Adding strictly correlated electrons to 7 sites of a square lattice

A finite lattice model has any number of electrons, at most two per site. The sites are A (0,0), B (1,0), C (0,1), D (1,1), E (2,1), F (0,2), G (1,2):

  A B
  C D E
  F G

The gate-screened pair energy 200(1/r − 1/√(r² + 36)) is rounded to w = 167, 109, 68, 58 at squared distances r² = 1, 2, 4, 5. A pair on one site has w = 500. For 0 ≤ x ≤ 1 the mean occupations are ρ = A 0.6, B 0.2 + x, C 0.9, D 1.1, E x, F x, G 0.7. A plan is a mixture of configurations (lists of occupied sites) with these means, and V(x) is the least mean repulsion of any plan.

The pair energies are
    A   B   C   D   E   F   G
A 500 167 167 109  58  68  58
B     500 109 167 109  58  68
C         500 167  68 167 109
D             500 167 109 167
E                 500  58 109
F                     500 167
G                         500

Lower bounds. For a potential u on the sites, let c be the least of repulsion minus summed u over the 2187 configurations. Averaging over a plan gives V(x) ≥ c + Σ u_i ρ_i(x), a line of slope u_B + u_E + u_F. Each u below is optimal at the stated x, and a configuration that attains c is in brackets.
1. At x = 0, u = (334, 344, 450, 735, 303, 283, 344) has c = 736 − 1822 = −1086 (ACDE) and Σuρ = 1723.5 + 930x, so V ≥ 637.5 + 930x.
2. At x = 1, u = (627, 1001, 787, 1161, 610, 627, 678) has c = 2426 − 5491 = −3065 (ABCDEFG) and Σuρ = 3036.4 + 2238x, so V ≥ −28.6 + 2238x.
3. Lines 1 and 2 cross at x ≈ 0.51, where u = (569, 617, 726, 1049, 508, 569, 617) has c = 1748 − 4038 = −2290 (ABCDEF) and Σuρ = 2704 + 1694x, so V ≥ 414 + 1694x.
4. Lines 1 and 3 cross at x ≈ 0.29, where u = (501, 511, 579, 847, 402, 402, 443) has c = 1288 − 2881 = −1593 (ABCDG) and Σuρ = 2165.7 + 1315x, so V ≥ 572.7 + 1315x.
5. Lines 2 and 3 cross at x ≈ 0.81, where u = (579, 912, 739, 1072, 521, 579, 630) has c = 1748 − 4402 = −2654 (ABCDEF) and Σuρ = 2815.1 + 2012x, so V ≥ 161.1 + 2012x.
6. Lines 1 and 4 cross at x ≈ 0.17, where u = (402, 412, 569, 806, 371, 402, 412) has c = 1138 − 2550 = −1412 (ACDEF) and Σuρ = 2010.7 + 1185x, so V ≥ 598.7 + 1185x.
7. Lines 3 and 4 cross at x ≈ 0.42, where u = (501, 542, 651, 950, 433, 501, 542) has c = 1288 − 3186 = −1898 (ABCDG) and Σuρ = 2419.3 + 1476x, so V ≥ 521.3 + 1476x.
8. Lines 3 and 5 cross at x ≈ 0.80, where u = (569, 620, 729, 1052, 511, 569, 620) has c = 1748 − 4050 = −2302 (ABCDEF) and Σuρ = 2712.7 + 1700x, so V ≥ 410.7 + 1700x.
9. Lines 2 and 5 cross at x ≈ 0.84, where u = (627, 960, 787, 1120, 569, 627, 678) has c = 2426 − 5368 = −2942 (ABCDEFG) and Σuρ = 2983.1 + 2156x, so V ≥ 41.1 + 2156x.
10. Lines 1 and 6 cross at x ≈ 0.15, where u = (337, 347, 504, 741, 306, 337, 347) has c = 736 − 1888 = −1152 (ACDE) and Σuρ = 1783.2 + 990x, so V ≥ 631.2 + 990x.
11. Lines 4 and 7 cross at x ≈ 0.32, where u = (501, 511, 651, 919, 402, 501, 542) has c = 1288 − 3124 = −1836 (ABCDG) and Σuρ = 2379 + 1414x, so V ≥ 543 + 1414x.
12. Lines 3 and 7 cross at x ≈ 0.49, where u = (501, 559, 651, 984, 450, 501, 559) has c = 1288 − 3254 = −1966 (ABCDG) and Σuρ = 2472 + 1510x, so V ≥ 506 + 1510x.
13. Lines 1 and 10 cross at x ≈ 0.11, where u = (337, 347, 501, 738, 303, 334, 344) has c = 736 − 1879 = −1143 (ACDE) and Σuρ = 1775.1 + 984x, so V ≥ 632.1 + 984x.

Upper bounds. At both ends, and wherever the highest line changes, a plan attains it:
x = 0: 0.5 ACDG + 0.2 BCD + 0.2 CDG + 0.1 ADD costs 0.5·777 + 0.2·443 + 0.2·443 + 0.1·718 = 637.5.
Lines 1 and 13, x = 5.4/54 = 0.1: 0.5 ACDG + 0.2 BCDG + 0.1 ADEF + 0.1 BCD + 0.1 CDD costs 0.5·777 + 0.2·787 + 0.1·569 + 0.1·443 + 0.1·834 = 730.5.
Lines 13 and 10, x = 0.9/6 = 0.15: 0.4 ACDG + 0.3 BCDG + 0.1 ACDE + 0.05 ADDF + 0.05 ADEF + 0.05 BCDF + 0.05 CDD costs 0.4·777 + 0.3·787 + 0.1·736 + 0.05·1004 + 0.05·569 + 0.05·777 + 0.05·834 = 779.7.
Lines 10 and 6, x = 32.5/195 = 1/6: 11/30 ACDG + 1/3 BCDG + 2/15 ACDE + 0.1 ADDF + 1/30 BCDF + 1/30 CDEF costs (11/30)·777 + (1/3)·787 + (2/15)·736 + 0.1·1004 + (1/30)·777 + (1/30)·736 = 796.2.
Lines 6 and 4, x = 26/130 = 0.2: 0.4 BCDG + 0.3 ACDG + 0.1 ACDE + 0.1 ACDEF + 0.1 ADDF costs 0.4·787 + 0.3·777 + 0.1·736 + 0.1·1138 + 0.1·1004 = 835.7.
Lines 4 and 11, x = 29.7/99 = 0.3: 0.4 BCDG + 0.2 ACDEF + 0.1 ABCDG + 0.1 ACDEG + 0.1 ACDG + 0.1 ADDF costs 0.4·787 + 0.2·1138 + 0.1·1288 + 0.1·1179 + 0.1·777 + 0.1·1004 = 967.2.
Lines 11 and 7, x = 21.7/62 = 0.35: 0.35 BCDG + 0.2 ACDEF + 0.15 ABCDG + 0.15 ACDEG + 0.1 ADDF + 0.05 BCDFG costs 0.35·787 + 0.2·1138 + 0.15·1288 + 0.15·1179 + 0.1·1004 + 0.05·1288 = 1037.9.
Lines 7 and 12, x = 15.3/34 = 0.45: 0.25 ABCDG + 0.25 ACDEG + 0.2 BCDEF + 0.15 BCDFG + 0.1 ADDF + 0.05 BCDG costs 0.25·1288 + 0.25·1179 + 0.2·1179 + 0.15·1288 + 0.1·1004 + 0.05·787 = 1185.5.
Lines 12 and 3, x = 92/184 = 0.5: 0.3 ABCDG + 0.3 BCDEF + 0.2 ACDEG + 0.1 ADDFG + 0.1 BCDFG costs 0.3·1288 + 0.3·1179 + 0.2·1179 + 0.1·1563 + 0.1·1288 = 1261.
Lines 3 and 8, x = 3.3/6 = 0.55: 0.3 BCDEF + 0.2 ABCDG + 0.15 ACDEG + 0.1 ABDEFG + 0.1 ACDDG + 0.1 BCDFG + 0.05 ABCDFG costs 0.3·1179 + 0.2·1288 + 0.15·1179 + 0.1·1639 + 0.1·1720 + 0.1·1288 + 0.05·1857 = 1345.7.
Lines 8 and 5, x = 249.6/312 = 0.8: 0.3 BCDEFG + 0.2 ABCDEF + 0.2 ABCDEG + 0.1 ABCDFG + 0.1 ABDEFG + 0.1 BCDDF costs 0.3·1799 + 0.2·1748 + 0.2·1799 + 0.1·1857 + 0.1·1639 + 0.1·1720 = 1770.7.
Lines 5 and 9, x = 120/144 = 5/6: 11/30 BCDEFG + 0.3 ABCDEF + 1/6 ABCDEG + 0.1 ABDDFG + 1/30 ABCDFG + 1/30 BBCDFG costs (11/30)·1799 + 0.3·1748 + (1/6)·1799 + 0.1·2190 + (1/30)·1857 + (1/30)·2190 = 55133/30.
Lines 9 and 2, x = 69.7/82 = 0.85: 0.35 BCDEFG + 0.3 ABCDEF + 0.15 ABCDEG + 0.1 ABDDFG + 0.05 ABCDEFG + 0.05 BBCDFG costs 0.35·1799 + 0.3·1748 + 0.15·1799 + 0.1·2190 + 0.05·2426 + 0.05·2190 = 1873.7.
x = 1: 0.5 ABCDEFG + 0.2 BBCDEF + 0.2 BCDEFG + 0.1 ABDDEF costs 0.5·2426 + 0.2·2122 + 0.2·1799 + 0.1·2122 = 2209.4.
Mixing neighbouring plans attains it in between, so V is exact throughout. Its greatest sag below its end-to-end chord is 162.45, and relative to that the largest gap was 102% with 2 lines, 29% with 3, 9.9% with 4 to 6, 1.7% with 7 to 9, 1.2% with 10, 0.88% with 11 and 0.17% with 12.

At a kink two potentials are optimal, so their difference stops a combination of counts n from fluctuating:
x | slope | in every optimal plan
0.1 | 930 → 984 | 17n(CF) + n(ABD) = 19
0.15 | 984 → 990 | n(CDEFG) = 3
1/6 | 990 → 1185 | n(ABCDEFG) = 4
0.2 | 1185 → 1315 | 99n(AB) + 41n(D) + 31n(EG) + 10n(C) = 181, and also n(AB) = 1
0.3 | 1315 → 1414 | 11n(FG) + 8n(CD) = 27
0.35 | 1414 → 1476 | n(BDE) = 2
0.45 | 1476 → 1510 | 2n(D) + n(BEG) = 4
0.5 | 1510 → 1694 | 75n(C) + 68n(AF) + 65n(D) + 58n(BEG) = 324, and also n(ACF) = 2
0.55 | 1694 → 1700 | n(BCDEG) = 4
0.8 | 1700 → 2012 | 146n(B) + 10n(D) + 5n(ACEFG) = 176, and also n(B) = 1
5/6 | 2012 → 2156 | n(ABCDEFG) = 6
0.85 | 2156 → 2238 | n(BDE) = 3
For any bias b between 1700 and 2012, V(x) − bx is least at x = 0.8. Of the slope's overall rise of 1308, the kinks where the total number is sharp carry 195 at x = 1/6 (four electrons), 184 at x = 0.5 (five electrons) and 144 at x = 5/6 (six electrons).